Ising model on the body-centred tetragonal lattice, with J₁, J₂, J₃, J₄, J₆′ and h

The infinite body-centred tetragonal lattice consists of the integer points (x, y, z) with all three coordinates even or all odd, with metric R² = x² + y² + 3z². Each site has a spin σ = ±1, and H = Σ J σᵢσⱼ − Σ h σᵢ, counting each pair once, with couplings labelled by symmetry class.

class | R² | example | pairs per site
1 | 4 | (0,0,0) to (2,0,0) | 2
2 | 5 | (0,0,0) to (1,1,1) | 4
3 | 8 | (0,0,0) to (2,2,0) | 2
4 | 12 | (0,0,0) to (0,0,2) | 1
6′ | 16 | (0,0,0) to (4,0,0), Δz = 0 | 2

Bound the ground-state energy per site, E₀, for (J₁, J₂, J₃, J₄, J₆′, h) = (6, 2, 1, 6, 6, 4), (5, 1, −3, 1, 1, 26), (5, 1, 3, 3, 1, 1), (20, 17, 9, 5, 1, 55), (5, 3, 3, −3, −2, 36) and (5, 5, 5, 1, −5, 39).

With spatial averages M = ⟨σ⟩ and C = ⟨σᵢσⱼ⟩, the energy per site is E = 2J₁C₁ + 4J₂C₂ + 2J₃C₃ + J₄C₄ + 2J₆′C₆′ − hM. An inequality that holds in every state of a small cluster can be averaged over all the cluster's symmetry images. That makes it a linear constraint on these moments in any configuration, periodic or not. Below, a, b, c, … are the values on a cluster's sites, in order, and brackets give the classes of their pairs. Each step adds a constraint that the last optimum violates, and minimizes E again. The steps were picked from a wider search, with the final certificate known.

For (6, 2, 1, 6, 6, 4), E = −4M + 12C₁ + 8C₂ + 2C₃ + 6C₄ + 12C₆′. Term by term, E ≥ −44 at the moments (M, C₁, C₂, C₃, C₄, C₆′) = (1, −1, −1, −1, −1, −1).
On the pair a (0,0,0), b (4,0,0) [in class 6′], L₁ = ⟨(1−a)(1−b)⟩ = 1 − 2M + C₆′ ≥ 0. It was −2 at the last optimum; now linear programming gives E ≥ −40 at (0, −1, −1, −1, −1, −1).
On the straight row a (−2,0,0), b (0,0,0), c (2,0,0) [ab, bc in class 1; ac in 6′], ⟨(a+b+c)²⟩ = 3 + 4C₁ + 2C₆′ ≥ 1, as the sum is odd, so L₂ = 1 + 2C₁ + C₆′ ≥ 0. It was −2; now E ≥ −28 at (0, 0, −1, −1, −1, −1).
On (0,0,0), (1,1,1), (0,0,2) [ab, bc in 2; ac in 4], (a+b+c)² ≥ 1 gives L₃ = 1 + 2C₂ + C₄ ≥ 0. It was −2; now E ≥ −20 at (0, 0, 0, −1, −1, −1).
On (−2,0,0), (2,0,0), (0,2,0) [ac, bc in 3; ab in 6′], (a+b+c)² ≥ 1 gives L₄ = 1 + 2C₃ + C₆′ ≥ 0. It was −2; now E ≥ −18 at (0, 0, 0, 0, −1, −1).
The certificate is E + 18 = 2L₁ + 6L₂ + 4L₃ + L₄ + 2(1 + C₄) + 3(1 + C₆′), in which no term is negative. From above, a search of periodic cells suggests σ = −1 only where x + y − 2z ≡ 0, 2 mod 8 (4-site cell). Per cell 4 of 8, 8 of 16, 4 of 8, 4 of 4 and 8 of 8 pairs are antiparallel, which matches the optimum, so E₀ = −18.
Relative to the ordering energy (a uniformly random configuration’s energy minus this one’s), 18, the gap went 144%, 122%, 56%, 11%, 0, and dropping one constraint reopens it to 22% (L₁), 67% (L₂), 44% (L₃) or 11% (L₄). For general couplings the multipliers are h/2 on L₁, J₁ on L₂, 2J₂ on L₃, J₃ on L₄, J₄ − 2J₂ on (1 + C₄) and (4J₆′ − 2J₁ − 2J₃ − h)/2 on (1 + C₆′). Varying J₄ alone, the proof holds for J₄ ≥ 4.

For (5, 1, −3, 1, 1, 26), E = −26M + 10C₁ + 4C₂ − 6C₃ + C₄ + 2C₆′. With L₁ to L₄, E ≥ −43 at (1, −1, −1, 1, 1, 1).
On (0,0,0), (2,0,0) [in class 1], L₅ = ⟨(1−a)(1−b)⟩ = 1 − 2M + C₁ ≥ 0. It was −2; now E ≥ −23 at (1, 1, −1, 1, 1, 1).
On (0,0,0), (1,1,1) [in class 2], L₆ = ⟨(1−a)(1−b)⟩ = 1 − 2M + C₂ ≥ 0. It was −2; now E ≥ −61/3 at (1/3, −1/3, −1/3, 1, −1/3, −1/3).
On the sites of L₄, (a+b−c)² ≥ 1 gives L₇ = 1 − 2C₃ + C₆′ ≥ 0. It was −4/3; now E ≥ −18 at (1/2, 0, 0, 1, −1, 1).
On (0,0,0), (0,0,2) [in class 4], L₈ = ⟨(1−a)(1−b)⟩ = 1 − 2M + C₄ ≥ 0. It was −1; now E ≥ −53/3 at (1/3, −1/3, −1/3, 1, −1/3, 1).
On the tetrahedron a (0,0,0), b (2,0,0), c (1,−1,1), d (1,1,1) [ab, cd in 1; ac, ad, bc, bd in 2], ⟨(a+b+c+d−1)²⟩ = 5 − 8M + 4C₁ + 8C₂ ≥ 1, so L₉ = 1 − 2M + C₁ + 2C₂ ≥ 0. It was −2/3; now E ≥ −17 at (1/2, 0, 0, 1, 0, 1).
The certificate is E + 17 = 9L₅ + 2L₆ + 2L₇ + L₈ + L₉ + 2(1 − C₃). Take σ = −1 only where x + y + z ≡ 0 mod 4 (4-site cell). Per cell 4 of 8, 8 of 16, 0 of 8, 2 of 4 and 0 of 8 pairs are antiparallel, which matches the optimum, so E₀ = −17.
Relative to the ordering energy, 17, the gap went 153%, 35%, 20%, 5.9%, 3.9%, 0, and dropping one constraint reopens it to 106% (L₅), 12% (L₆), 12% (L₇), 5.9% (L₈) or 3.9% (L₉). The simpler choice of σ = −1 only where x + y + z ≡ 0 mod 3 (3-site cell) has moments (1/3, −1/3, 0, 1/3, −1/3, −1/3), so the certificate's nonzero terms are L₆ = 1/3 and 1 − C₃ = 2/3, and it lies 2·(1/3) + 2·(2/3) = 2 above the lower bound.

For (5, 1, 3, 3, 1, 1), E = −M + 10C₁ + 4C₂ + 6C₃ + 3C₄ + 2C₆′. With L₁ to L₉, E ≥ −17 at (0, −1, 0, −1, −1, 1).
On (0,0,0), (2,0,0), (0,2,0) [ab, ac in 1; bc in 3], (a+b+c)² ≥ 1 gives L₁₀ = 1 + 2C₁ + C₃ ≥ 0. It was −2; now E ≥ −9 at (0, −1/3, 0, −1/3, −1, −1/3).
On the centred square a (0,−2,0), b (−2,0,0), c (0,0,0), d (2,0,0), e (0,2,0) [ac, bc, cd, ce in 1; ab, ad, be, de in 3; ae, bd in 6′], ⟨(a+b+c+d+e)²⟩ = 5 + 8C₁ + 8C₃ + 4C₆′ ≥ 1, so L₁₁ = 1 + 2C₁ + 2C₃ + C₆′ ≥ 0. It was −2/3; now E ≥ −8 at (0, −1/2, 0, 0, −1, 0).
The certificate is E + 8 = (1/2)L₂ + 2L₃ + (1/2)L₈ + 3L₁₀ + (3/2)L₁₁ + (1/2)(1 + C₄). Take σ = −1 only where 2x + y + 2z ≡ 0, 1, 3, 6 mod 8 (8-site cell). Per cell 12 of 16, 16 of 32, 8 of 16, 8 of 8 and 8 of 16 pairs are antiparallel, which matches the optimum, so E₀ = −8.
Relative to the ordering energy, 8, the gap went 113%, 13%, 0, and dropping one constraint reopens it to 4.2% (L₂), 41% (L₃), 3.1% (L₈), 38% (L₁₀) or 13% (L₁₁). As C₆′ = (1/2)L₂ − L₁₀ + (1/2)L₁₁, any configuration within ε of E₀ has −(1/3)ε ≤ C₆′ ≤ ε.

For (20, 17, 9, 5, 1, 55), E = −55M + 40C₁ + 68C₂ + 18C₃ + 5C₄ + 2C₆′. With L₁ to L₁₁, E ≥ −103/2 at (−1/2, 0, −1, −1, 1, 1).
On a (0,0,0), b (2,0,0), c (0,2,0), d (2,2,0), e (1,1,1) [ab, ac, bd, cd in 1; ae, be, ce, de in 2; ad, bc in 3], ⟨(a+b+c+d+e)²⟩ = 5 + 8C₁ + 8C₂ + 4C₃ ≥ 1, so L₁₂ = 1 + 2C₁ + 2C₂ + C₃ ≥ 0. It was −2; now E ≥ −136/3 at (1/3, 1/3, −1/3, −1, −1/3, 1).
On the octahedron a (1,1,−1), b (0,0,0), c (2,0,0), d (0,2,0), e (2,2,0), f (1,1,1) [bc, bd, ce, de in 1; ab, ac, ad, ae, bf, cf, df, ef in 2; be, cd in 3; af in 4], ⟨(a+b+c+d+e+f−1)²⟩ = 7 − 12M + 8C₁ + 16C₂ + 4C₃ + 2C₄ ≥ 1, so L₁₃ = 3 − 6M + 4C₁ + 8C₂ + 2C₃ + C₄ ≥ 0. It was −8/3; now E ≥ −32 at (1/3, −1/3, 0, −1/3, 1, 1/3).
On the square a (0,0,0), b (2,0,0), c (0,2,0), d (2,2,0) [ab, ac, bd, cd in 1; ad, bc in 3], ⟨(a+b+c+d−1)²⟩ = 5 − 8M + 8C₁ + 4C₃ ≥ 1, so L₁₄ = 1 − 2M + 2C₁ + C₃ ≥ 0. It was −2/3; now E ≥ −158/5 at (1/5, −1/5, −1/5, −1/5, 1, −1/5).
The certificate is E + 158/5 = 8L₉ + 2L₁₁ + (4/5)L₁₂ + (63/10)L₁₃ + (3/5)L₁₄ + (13/10)(1 − C₄). Take σ = −1 only where 2x + y ≡ 0, 2 mod 5 (5-site cell). Per cell 6 of 10, 12 of 20, 6 of 10, 0 of 5 and 6 of 10 pairs are antiparallel, which matches the optimum, so E₀ = −158/5.
Relative to the ordering energy, 158/5, the gap went 63%, 43%, 1.3%, 0, and dropping one constraint reopens it to 3.4% (L₉), 2.5% (L₁₁), 1.3% (L₁₂), 43% (L₁₃) or 1.3% (L₁₄). For general couplings the multipliers are 2J₁ − 4J₃ + 4J₆′ on L₉, 2J₆′ on L₁₁, (6J₁ + 2J₂ − 4J₃ − 4J₆′ − 2h)/5 on L₁₂, (4J₂ + 12J₃ + h − 8J₁ − 8J₆′)/10 on L₁₃, (2J₁ − 6J₂ + 2J₃ − 8J₆′ + h)/5 on L₁₄ and (4J₂ + 12J₃ + h − 8J₁ − 10J₄ − 8J₆′)/10 on (1 − C₄). Varying J₂ alone, the proof holds for 15 ≤ J₂ ≤ 35/2. Above 35/2 the structure is beaten by σ = −1 only where 3x − y ≡ 0, 2 mod 8 (4-site cell), with moments (0, 0, −1/2, 0, 1, −1).

For (5, 3, 3, −3, −2, 36), E = −36M + 10C₁ + 12C₂ + 6C₃ − 3C₄ − 4C₆′. With L₁ to L₁₄, E ≥ −27 at (1, 1, 1, −1, 1, 1).
On (0,0,0), (2,2,0) [in class 3], L₁₅ = ⟨(1−a)(1−b)⟩ = 1 − 2M + C₃ ≥ 0. It was −2; now E ≥ −25 at (1/2, 0, 0, 0, 1, 1).
On the sites of L₁₂, ⟨(a+b+c+d+e−2)²⟩ = 9 − 20M + 8C₁ + 8C₂ + 4C₃ ≥ 1, so L₁₆ = 2 − 5M + 2C₁ + 2C₂ + C₃ ≥ 0. It was −1/2; now E ≥ −23 at (3/5, 1/5, 1/5, 1/5, 1, 1).
On a (−2,0,0), b (0,0,0), c (2,0,0), d (0,2,0), e (1,−1,1), f (−1,1,1), g (1,1,1) [ab, bc, bd, eg, fg in 1; af, be, bf, bg, ce, cg, df, dg in 2; ad, cd, ef in 3; ae, ag, cf, de in a further class 5, with R² = 13; ac in 6′], ⟨(b+2c+d+e+f+2g−a−4)²⟩ = 29 − 56M + 12C₁ + 24C₂ + 4C₃ − 4C₆′ ≥ 1, so L₁₇ = 7 − 14M + 3C₁ + 6C₂ + C₃ − C₆′ ≥ 0. It was −2/5; now E ≥ −203/9 at (5/9, 1/9, 2/9, 1/9, 1, 1).
On a (0,0,0), b (2,0,0), c (0,2,0), d (2,2,0), e (1,−1,1), f (−1,1,1), g (1,1,1), k (3,1,1), add these lines, whose means follow the arrows:
  −4(f + k) − 8(e + g) − 9(a + b + c + d) → −60M
  3(ac + bd) + 2(ab + cd + eg) + fg + gk → 14C₁
  3(af + bk + cf + dk) + 2(ae + ag + be + bg + cg + dg) → 24C₂
  2(ad + bc) + ef + ek → 6C₃
  −4fk → −4C₆′
  2(ce + de) − (ak + bf + ck + df) → 0, in class 5
Over 2⁸ states the least sum is −28, so L₁₈ = 14 − 30M + 7C₁ + 12C₂ + 3C₃ − 2C₆′ ≥ 0. It was −8/9; now E ≥ −22 at (1/2, 0, 1/4, 0, 1, 1).
The certificate is E + 22 = (3/2)L₁₄ + (3/2)L₁₅ + L₁₈ + 3(1 − C₄) + 2(1 − C₆′). Take σ = −1 only at (0,0,0), (3,1,1), with periods (0,0,2), (4,0,0), (0,4,0) (8-site cell). Per cell 8 of 16, 12 of 32, 8 of 16, 0 of 8 and 0 of 16 pairs are antiparallel, which matches the optimum, so E₀ = −22.
Relative to the ordering energy, 22, the gap went 23%, 14%, 4.5%, 2.5%, 0, and dropping one constraint reopens it to 12% (L₁₅) or 2.5% (L₁₈). Dropping just L₁₄ costs nothing. For general couplings the multipliers are (h − 8J₂ − 4J₃)/2 on L₅, (12J₁ + 10J₂ + 12J₃ − 3h)/12 on L₁₄, (12J₃ + 3h − 12J₁ − 22J₂)/12 on L₁₅, J₂/3 on L₁₈, −J₄ on (1 − C₄) and (−2J₂ − 6J₆′)/3 on (1 − C₆′). Varying h alone, the proof holds for 36 ≤ h ≤ 42.

For (5, 5, 5, 1, −5, 39), E = −39M + 10C₁ + 20C₂ + 10C₃ + C₄ − 10C₆′. With L₁ to L₁₈, E ≥ −198/7 at (15/49, 3/7, −19/49, −19/49, 1, 1).
On the rhombus a (0,0,0), b (−1,−1,1), c (1,1,1), d (0,0,2) [ab, ac, bd, cd in 2; bc in 3; ad in 4], ⟨(a+b+c+d−1)²⟩ = 5 − 8M + 8C₂ + 2C₃ + 2C₄ ≥ 1, so L₁₉ = 2 − 4M + 4C₂ + C₃ + C₄ ≥ 0. It was −8/49; now E ≥ −1214/43 at (13/43, 15/43, −15/43, −17/43, 1, 1).
On a (0,−2,0), b (2,−2,0), c (0,0,0), d (2,0,0), e (0,2,0), f (2,2,0), g (−1,−1,1), k (1,−1,1), l (3,−1,1), m (−1,1,1), o (1,1,1), p (3,1,1), add:
  −3(a + b + e + f + g + l + m + p) − 6(c + d + k + o) → −48M
  2(cd + ko) + ab + ac + bd + ce + df + ef + gk + gm + kl + lp + mo + op → 16C₁
  2(ag + ak + bk + bl + cg + ck + cm + co + dk + dl + do + dp + em + eo + fo + fp) → 32C₂
  ad + bc + cf + de + go + km + kp + lo → 8C₃
  −4(ae + bf + gl + mp) → −16C₆′
Over 2¹² states the least sum is −32, so L₂₀ = 4 − 6M + 2C₁ + 4C₂ + C₃ − 2C₆′ ≥ 0. It was −39/43; now E ≥ −101/4 at (1/4, 0, 0, −1/2, −1/2, 1).
The certificate is E + 101/4 = (5/8)L₈ + (3/8)L₁₃ + 5L₁₅ + (17/4)L₂₀ + (3/2)(1 − C₆′). Take σ = −1 only at (0,0,0), (0,2,0), (1,3,1), with periods (4,0,0), (0,4,0), (2,2,2) (8-site cell). Per cell 8 of 16, 16 of 32, 12 of 16, 6 of 8 and 0 of 16 pairs are antiparallel, which matches the optimum, so E₀ = −101/4.
Relative to the ordering energy, 101/4, the gap went 12%, 12%, 0, and dropping one constraint reopens it to 0.99% (L₈), 18% (L₁₅) or 12% (L₂₀). Dropping just L₁₃ costs nothing. The simpler choice of σ = −1 only at (0,0,0), with periods (1,1,1), (3,−1,−1), (−1,3,−1) (4-site cell) has moments (1/2, 0, 1/4, 0, 0, 1), so the certificate's nonzero term is L₁₃ = 2, and it lies (3/8)·2 = 3/4 above the lower bound.

The searches whose results were kept took 2 s.